A parabolic quantum dot with Dresselhaus coupling in a magnetic field

An electron in the continuum plane has H = ½π² + 18r² + 0.75(σ_xπ_x − σ_yπ_y) − 0.25σ_z, with π = p + 1.75(−y, x) for a field B = 3.5, Pauli matrices σ and ħ = m = e = 1. Enclose E, the second level with J = L_z − σ_z/2 = −1/2.

Bounds, including intermediate ones, are rounded outwards (lower ones down, upper ones up). Relative gaps and percentages come from the printed numbers.

The Fock–Darwin frequencies are Ω = √(36 + 3.0625) = 6.25 and Ω ± B/2 = 8 and 4.5. With n₊ and n₋ circular quanta, L_z = n₊ − n₋ and the energy is 6.25 + 8n₊ + 4.5n₋ − 0.25σ_z. The coupling raises n₊ while turning ↓ to ↑, with the squared element (0.75·8)²(n₊ + 1)/6.25 = 5.76(n₊ + 1), and raises n₋ while turning ↑ to ↓, with 1.8225(n₋ + 1). The sector is a chain with energies aᵢ and bonds bᵢ from i to i + 1:
i | n₊, n₋, spin | aᵢ | bᵢ²
0 | 0, 0, ↑ | 6 | 1.8225
1 | 0, 1, ↓ | 11 | 5.76
2 | 1, 1, ↑ | 18.5 | 3.645
3 | 1, 2, ↓ | 23.5 | 11.52
4 | 2, 2, ↑ | 31 | 5.4675
5 | 2, 3, ↓ | 36 | 17.28
6 | 3, 3, ↑ | 43.5 | 7.29
7 | 3, 4, ↓ | 48.5 | 23.04

Cutting the chain gives upper bounds. For lower bounds, Cauchy–Schwarz trades each bond b of the tail for shifts −w and −b²/w of its two sites. If the tail then stays above ε, there are at most as many levels below ε as negative pivots dᵢ = aᵢ − ε − bᵢ²/dᵢ₊₁.

Keep 3 sites, with w alternating between 0.3 and 0.58 from b₂ on. Site 3 becomes 23.5 − 0.58 − 3.645/0.3 ≥ 10.770, and site 4 becomes 31 − 0.3 − 11.52/0.58 ≥ 10.837. Every two sites these rise by 6.4 and 2.6. At ε = 10.632:
  d₂ = 7.868 − 0.3 ≈ 7.568
  d₁ = 0.368 − 5.76/7.568 ≈ −0.3931
  d₀ = −4.632 + 1.8225/0.3931 ≈ 0.0042
With one negative pivot, E ≥ 10.632. The plain cut at ε = 10.657 has
  d₂ = 7.843
  d₁ = 0.343 − 5.76/7.843 ≈ −0.391413
  d₀ = −4.657 + 1.8225/0.391413 ≈ −0.00079
With two negative pivots, E ≤ 10.657.

Keep 6 sites, with w alternating between 0.53 and 0.2 from b₅ on. Site 6 becomes 43.5 − 0.2 − 17.28/0.53 ≥ 10.69622641, and site 7 becomes 48.5 − 0.53 − 7.29/0.2 ≥ 11.52000000. Every two sites these rise by 1.6 and 3.4. At ε = 10.63260425:
  d₅ = 25.36739575 − 0.53 ≈ 24.8374
  d₄ = 20.36739575 − 5.4675/24.8374 ≈ 20.147264
  d₃ = 12.86739575 − 11.52/20.147264 ≈ 12.29560595
  d₂ = 7.86739575 − 3.645/12.29560595 ≈ 7.570948384
  d₁ = 0.36739575 − 5.76/7.570948384 ≈ −0.393407218
  d₀ = −4.63260425 + 1.8225/0.393407218 ≈ 0.00000013
With one negative pivot, E ≥ 10.63260425. The plain cut at ε = 10.63260453 has
  d₅ = 25.36739547
  d₄ = 20.36739547 − 5.4675/25.367395 ≈ 20.1518629
  d₃ = 12.86739547 − 11.52/20.1518629 ≈ 12.295736162
  d₂ = 7.86739547 − 3.645/12.295736162 ≈ 7.57095124316
  d₁ = 0.36739547 − 5.76/7.57095124316 ≈ −0.39340721054
  d₀ = −4.63260453 + 1.8225/0.39340721054 ≈ −0.000000065
With two negative pivots, E ≤ 10.63260453.

In exact arithmetic, with gaps relative to the oscillator energy 6.25:
sites | first w | lower | upper | relative gap | seconds
2 | 0.77 | 10.62 | 11.35 | 0.12 | 0.04
3 | 0.3 | 10.632 | 10.657 | 0.0040 | 0.04
4 | 0.58 | 10.6325 | 10.6338 | 2.1e-4 | 0.03
5 | 0.23 | 10.632603 | 10.632617 | 2.2e-6 | 0.04
6 | 0.53 | 10.63260425 | 10.63260453 | 4.5e-8 | 0.04

The eigenstate's weights on sites 0 to 5 are about 0.0715, 0.8418, 0.0846, 0.0020, 5.8e-5 and 5.1e-7 (uncertified). They give ⟨σ_z⟩ ≈ −0.688. Second-order perturbation theory from site 1 gives 11 + 1.8225/5 − 5.76/7.5 ≈ 10.5965, which is below the best lower bound by 0.58% of 6.25.

The lowest level at six values of J:
J | without the coupling | lower | upper
3/2 | 14.5 | 13.17375 | 13.17376
1/2 | 6.5 | 5.78622 | 5.78623
−1/2 | 6 | 5.62925 | 5.62926
−3/2 | 10.5 | 9.80539 | 9.80540
−5/2 | 15 | 14.01408 | 14.01409
−7/2 | 19.5 | 18.24707 | 18.24708
Of these, J = −1/2 is the lowest. Any other J has n₊ ≥ 2 or n₋ ≥ 4, so its quanta carry at least 16. Completing squares with a share 0.2 of that energy absorbs the coupling, and leaves at least 6.25 + 0.8·16 + min(0.25 − 0.72/0.2, −0.25 − 0.405/0.2) ≥ 15.700, so J = −1/2 is the ground state.